Delsarte–Yudin bounds for 16 particles on a circle with the flat-topped repulsion exp(−(r/1.2)⁴)

N = 16 classical particles lie on the unit circle in ℝ², and r is the chord between two. The energy E sums exp(−(r/1.2)⁴) over all 120 pairs, and E₀ is its minimum. Particles may coincide.

Bounds, including those on the energy's second difference in N, are rounded outwards (lower ones down, upper ones up). Gaps and the slack on the trial come from the printed bounds.

Write exp(−(r/1.2)⁴) as f(t), with t = x·y = 1 − r²/2. For a pair at the angle θ put P_k(t) = cos kθ. By the addition theorem, each structure factor S_k = 1 + (1/8) Σ_pairs P_k(t) is a sum of squares. For h = Σ c_k P_k,
E = 128 c₀ − 8 h(1) + Σ_pairs (f − h) + 8 Σ_(k≥1) c_k S_k,
so E₀ ≥ 128 c₀ − 8 h(1) if h ≤ f and c₁, c₂, … ≥ 0. Numerically f = 0.374 + 0.546 P₁ + 0.175 P₂ − 0.0347 P₃ − 0.0514 P₄ − 0.0138 P₅ + 0.00303 P₆ + … The negative P₃ term rules out h = f.

Linear programs find h, and interval arithmetic proves h ≤ f. The dual optimum (uncertified) gives a particle w partners at each contact point t, and its first negative S_k shows the least degree worth trying next.
degree | t (w) with w ≥ 0.01 | f(t) | lower bound | next S_k ≤ −0.002 (k ≤ 30) | seconds
1 | −0.067 (15) | 0.111 | 13.3 | S₂ = −14 | 0.05
2 | −1 (3.7), −0.075 (8), 1 (3.3) | 0.0004, 0.108, 1 | 33.171 | S₅ = −2.4 | 0.02
5 | −0.991 (3.9), −0.027 (7.9), 1 (3.1) | 0.0005, 0.131, 1 | 33.2912 | S₆ = −1.0 | 0.04
6 | −1 (4), 0 (8), 1 (3) | 0.0004, 0.145, 1 | 33.312923 | – | 0.06

The best of 300 descents puts the particles on 4 sites, to within r = 0.02: 4 sites holding 4. Pairs of sites lie at t = −1 (×2), 0 (×4). Its S_k start 0, 0, 0, 16, 0, 0. Its verified energy gives 33.312923 ≤ E₀ ≤ 33.312924. Random positions average 44.86, so the correlation energy (the amount that the upper bound saves) is 11.55. Relative to the correlation energy, the gap is 173% at degree 1, 1.2% at 2, 0.19% at 5 and under 0.0001% at 6.

A short certificate is exactly
h = 0.322751 + 0.48458 P₁ + 0.17273 P₂ + 0.01519 P₅ + 0.00473 P₆,
with h ≤ f proved on 16 subintervals. It has h(1) = 0.999981 against f(1) = 1, so E₀ ≥ 33.312280. Its slack on the trial is 0.000644. From unrounded values, the S_k supply under 0.1% of that. The table shares out the rest, assigning the trial's pairs to the nearest local minimum of f − h.
t | P₁, P₂, P₅, P₆ | f | h | pairs | share of slack
−1 | −1, 1, −1, 1 | 0.000446 | 0.000441 | 32 | 23.0%
−1×10⁻⁵ | −1×10⁻⁵, −1, −5×10⁻⁵, −1 | 0.145286 | 0.145285 | 64 | 6.2%
1 | 1, 1, 1, 1 | 1.000000 | 0.999981 | 24 | 70.8%

The same h gives E₀ ≥ 0.1613755N² − 0.4999905N for every N.
N | lower | trial's sites × occupancy | upper
14 | 24.629 | 2×4 + 2×3 | 24.934
15 | 28.809 | 3×4 + 1×3 | 29.037
16 | 33.312280 | 4×4 | 33.312924
17 | 38.137 | 1×5 + 3×4 | 38.390
18 | 43.285 | 2×5 + 2×4 | 43.591
With the best bounds for 16, this puts E₀(17) − 2E₀(16) + E₀(15) between 0.32 and 0.81.

Must particles come close? If all pairs have r ≥ r₀, h ≤ f is only needed there, and degree 30 gives E ≥ 33.3283 for r₀ = 0.02. That exceeds the upper bound, so every ground state has a pair with r < 0.02.